Ground-state bootstrap of a soft mode with three components

On the whole of ℝ³, with ħ = 1, H = ½(p_x² + p_y² + p_z²) + V and
  V = 3(x² + y² + z²) − 0.1(x² + y² + z²)² + 0.25(x²y² + x²z² + y²z²) + 0.25(x² + y² + z²)³.
Bound the ground energy E₀ on both sides.

Bounds, including derived ones, are rounded outwards (lower ones down, upper ones up). Widths, growth factors and percentages come from the printed numbers, and keep two significant digits.

Expanded, V = 0.25x⁶ + 0.75x⁴y² + 0.75x⁴z² + 0.75x²y⁴ + 1.5x²y²z² + 0.75x²z⁴ + 0.25y⁶ + 0.75y⁴z² + 0.75y²z⁴ + 0.25z⁶ − 0.1x⁴ + 0.05x²y² + 0.05x²z² − 0.1y⁴ + 0.05y²z² − 0.1z⁴ + 3x² + 3y² + 3z². The ground state is invariant under z → −z, y → −y, x → −x, (y, z) → (z, y) and (x, y) → (y, x). The partial derivatives of V are
  V_x = 1.5x⁵ + 3x³y² + 3x³z² + 1.5xy⁴ + 3xy²z² + 1.5xz⁴ − 0.4x³ + 0.1xy² + 0.1xz² + 6x
  V_y = 1.5x⁴y + 3x²y³ + 3x²yz² + 1.5y⁵ + 3y³z² + 1.5yz⁴ + 0.1x²y − 0.4y³ + 0.1yz² + 6y
  V_z = 1.5x⁴z + 3x²y²z + 3x²z³ + 1.5y⁴z + 3y²z³ + 1.5z⁵ + 0.1x²z + 0.1y²z − 0.4z³ + 6z
Stationarity, ⟨[H, O]⟩ = 0, gives
  O = xp_x: ⟨p_x²⟩ = 1.5⟨x⁶⟩ + 3⟨x⁴y²⟩ + 3⟨x⁴z²⟩ + 1.5⟨x²y⁴⟩ + 3⟨x²y²z²⟩ + 1.5⟨x²z⁴⟩ − 0.4⟨x⁴⟩ + 0.1⟨x²y²⟩ + 0.1⟨x²z²⟩ + 6⟨x²⟩
So E₀ = ⟨ε⟩, with ε = x⁶ + 3x⁴y² + 3x⁴z² + 3x²y⁴ + 6x²y²z² + 3x²z⁴ + y⁶ + 3y⁴z² + 3y²z⁴ + z⁶ − 0.3x⁴ + 0.15x²y² + 0.15x²z² − 0.3y⁴ + 0.15y²z² − 0.3z⁴ + 6x² + 6y² + 6z².

Every state has ⟨O†O⟩ ≥ 0, and the ground state also has ⟨O†[H, O]⟩ ≥ 0, as O cannot lower its energy. For O = ∂_x + W, with a polynomial W, these are ⟨P⟩ ≥ 0 and ⟨N⟩ ≥ 0, where
  P = xV_x + W² − W_x, N = ½V_xx − 2WV_x + 0.5|∇W|², and likewise in the other variables.

From below:
  O = ∂_x + 2.5x + 0.14x³ + 0.18xy² + 0.18xz²: P₁ = 1.5196x⁶ + 3.0504x⁴y² + 3.0504x⁴z² + 1.5324x²y⁴ + 3.0648x²y²z² + 1.5324x²z⁴ + 0.3x⁴ + x²y² + x²z² + 11.83x² − 0.18y² − 0.18z² − 2.5
  O = ∂_y + 2.5y + 0.18x²y + 0.14y³ + 0.18yz²: P₂ = 1.5324x⁴y² + 3.0504x²y⁴ + 3.0648x²y²z² + 1.5196y⁶ + 3.0504y⁴z² + 1.5324y²z⁴ + x²y² + 0.3y⁴ + y²z² − 0.18x² + 11.83y² − 0.18z² − 2.5
  O = ∂_z + 2.5z + 0.18x²z + 0.18y²z + 0.14z³: P₃ = 1.5324x⁴z² + 3.0648x²y²z² + 3.0504x²z⁴ + 1.5324y⁴z² + 3.0504y²z⁴ + 1.5196z⁶ + x²z² + y²z² + 0.3z⁴ − 0.18x² − 0.18y² + 11.83z² − 2.5
  ε − 0.504P₁ − 0.504P₂ − 0.504P₃ = 0.2341216x⁶ + 0.6902688x⁴y² + 0.6902688x⁴z² + 0.6902688x²y⁴ + 1.3660224x²y²z² + 0.6902688x²z⁴ + 0.2341216y⁶ + 0.6902688y⁴z² + 0.6902688y²z⁴ + 0.2341216z⁶ − 0.4512x⁴ − 0.858x²y² − 0.858x²z² − 0.4512y⁴ − 0.858y²z² − 0.4512z⁴ + 0.21912x² + 0.21912y² + 0.21912z² + 3.78
This equals 3.78 + Σ vᵀGv, where the positive pivots of G's Gaussian elimination show that it is a sum of squares:
  v = (xz², xy², x³, x), G = [0.2542688, 0.2270112, 0.2181344, −0.215; 0.2270112, 0.2542688, 0.2181344, −0.215; 0.2181344, 0.2181344, 0.2341216, −0.2256; −0.215, −0.215, −0.2256, 0.21912], pivots ≈ 0.25, 0.052, 0.036, 0.0011
  v = (yz², y³, x²y, y), G = [0.2542688, 0.2181344, 0.228, −0.214; 0.2181344, 0.2341216, 0.218, −0.2256; 0.228, 0.218, 0.254, −0.214; −0.214, −0.2256, −0.214, 0.21912], pivots ≈ 0.25, 0.047, 0.039, 0.0013
  v = (z³, y²z, x²z, z), G = [0.2341216, 0.218, 0.218, −0.2256; 0.218, 0.254, 0.228, −0.215; 0.218, 0.228, 0.254, −0.214; −0.2256, −0.215, −0.214, 0.21912], pivots ≈ 0.23, 0.051, 0.039, 0.0012
Hence E₀ ≥ 3.78.

From above:
  O = ∂_x + 2.8x: N₄ = −8.4x⁶ − 16.8x⁴y² − 16.8x⁴z² − 8.4x²y⁴ − 16.8x²y²z² − 8.4x²z⁴ + 5.99x⁴ + 3.94x²y² + 3.94x²z² + 0.75y⁴ + 1.5y²z² + 0.75z⁴ − 34.2x² + 0.05y² + 0.05z² + 6.92
  O = ∂_y + 2.8y: N₅ = −8.4x⁴y² − 16.8x²y⁴ − 16.8x²y²z² − 8.4y⁶ − 16.8y⁴z² − 8.4y²z⁴ + 0.75x⁴ + 3.94x²y² + 1.5x²z² + 5.99y⁴ + 3.94y²z² + 0.75z⁴ + 0.05x² − 34.2y² + 0.05z² + 6.92
  O = ∂_z + 2.8z: N₆ = −8.4x⁴z² − 16.8x²y²z² − 16.8x²z⁴ − 8.4y⁴z² − 16.8y²z⁴ − 8.4z⁶ + 0.75x⁴ + 1.5x²y² + 3.94x²z² + 0.75y⁴ + 3.94y²z² + 5.99z⁴ + 0.05x² + 0.05y² − 34.2z² + 6.92
  −ε − 0.19N₄ − 0.19N₅ − 0.19N₆ = 0.596x⁶ + 1.788x⁴y² + 1.788x⁴z² + 1.788x²y⁴ + 3.576x²y²z² + 1.788x²z⁴ + 0.596y⁶ + 1.788y⁴z² + 1.788y²z⁴ + 0.596z⁶ − 1.1231x⁴ − 1.9322x²y² − 1.9322x²z² − 1.1231y⁴ − 1.9322y²z² − 1.1231z⁴ + 0.479x² + 0.479y² + 0.479z² − 3.9444
This equals −4 + Σ vᵀGv:
  v = (z², y², x², 1), G = [0.0509, 0.0499, 0.0499, −0.05; 0.0499, 0.0509, 0.0499, −0.05; 0.0499, 0.0499, 0.0509, −0.05; −0.05, −0.05, −0.05, 0.0556], pivots ≈ 0.051, 0.0020, 0.0015, 0.0058
  v = (xz², xy², x³, x), G = [0.758, 0.596, 0.5145, −0.508; 0.596, 0.758, 0.5145, −0.508; 0.5145, 0.5145, 0.596, −0.587; −0.508, −0.508, −0.587, 0.579], pivots ≈ 0.76, 0.29, 0.20, 8.6×10⁻⁴
  v = (yz², y³, x²y, y), G = [0.758, 0.5145, 0.596, −0.508; 0.5145, 0.596, 0.515, −0.587; 0.596, 0.515, 0.759, −0.508; −0.508, −0.587, −0.508, 0.579], pivots ≈ 0.76, 0.25, 0.24, 8.6×10⁻⁴
  v = (z³, y²z, x²z, z), G = [0.596, 0.515, 0.515, −0.587; 0.515, 0.759, 0.596, −0.508; 0.515, 0.596, 0.759, −0.508; −0.587, −0.508, −0.508, 0.579], pivots ≈ 0.60, 0.31, 0.24, 8.6×10⁻⁴
Hence E₀ ≤ 4.

Give weight 1 to x, y and z and weight 3 to each momentum. Both conditions, for all O up to a total weight, and stationarity, for products of two such O, form a semidefinite program in the moments. Its least and greatest ⟨H⟩ bound E₀, and its duals are checked exactly. The width between the bounds is relative to the zero-point energy, E₀ − min V ≈ 3.82.

constraints | free moments | lower | upper | width | seconds
⟨V⟩ with position moments only | 6 | −0.0001 | none | — | 0.04
weight 3, without ⟨O†[H, O]⟩ ≥ 0 | 6 | 3.784 | none | — | 0.08
weight 3 (23 operators) | 8 | 3.784 | 3.95 | 0.043 | 0.1
weight 4 (47 operators) | 16 | 3.8187 | 3.8319 | 0.0035 | 0.2
weight 5 (86 operators) | 26 | 3.824092 | 3.82458 | 1.3×10⁻⁴ | 0.5
weight 6 (150 operators) | 40 | 3.8241311 | 3.8241424 | 3.0×10⁻⁶ | 1
weight 7 (249 operators) | 61 | 3.82413373 | 3.82413376 | 7.9×10⁻⁹ | 3

Trial states give E₀ ≤ 3.8276 (Hartree product) and E₀ ≤ 3.82413374 (24 oscillator states a variable). The bootstrap's upper bound passes the first at weight 5.

With constraints left out at weight 4, each bound's distance from the opposite end of the best interval, [3.82413373, 3.82413374], grows by the factor in brackets:

restriction | lower | upper
momenta appear in no product | 3.784 (×7.4) | 3.94 (×15)
no O above weight 3 mixes variables | 3.784 (×7.4) | 3.95 (×16)
no O above weight 3 mixes three variables | 3.8187 (×1.0) | 3.8329 (×1.1)
⟨O†O⟩ only without momenta | 2.23 (×290) | 3.95 (×16)
⟨O†O⟩ only to weight 3 | 3.784 (×7.4) | 3.95 (×16)

The same constraints bound other means. The further columns are uncertified.

mean of | certified at weight 4 | a loose optimum at weight 3, without ⟨O†[H, O]⟩ ≥ 0 | Hartree product state
x² | [0.1826, 0.1843] | 0.1873 | 0.18
x²y² | [0.0321, 0.0337] | 0.035 | 0.033
x⁴ | [0.0979, 0.1026] | 0.1056 | 0.097
p_x² | [1.3624, 1.3688] | 1.33 | 1.37

The loose optimum has ⟨x⁴⟩/⟨x²⟩² = 3.01, while the true ratio is in [2.88, 3.08]. O = x − 0.01x³ − 0.02xy² − 0.02xz² has zero mean, ⟨O[H, O]⟩ ≤ 0.4875 and ⟨O²⟩ ≥ 0.178, so E₁ − E₀ ≤ 2.739 (diagonalization gives 2.719). A Gaussian with variances 0.18, 0.18 and 0.18 gives E₀ ≤ 3.83213, above the best upper bound by 0.21% of the zero-point energy.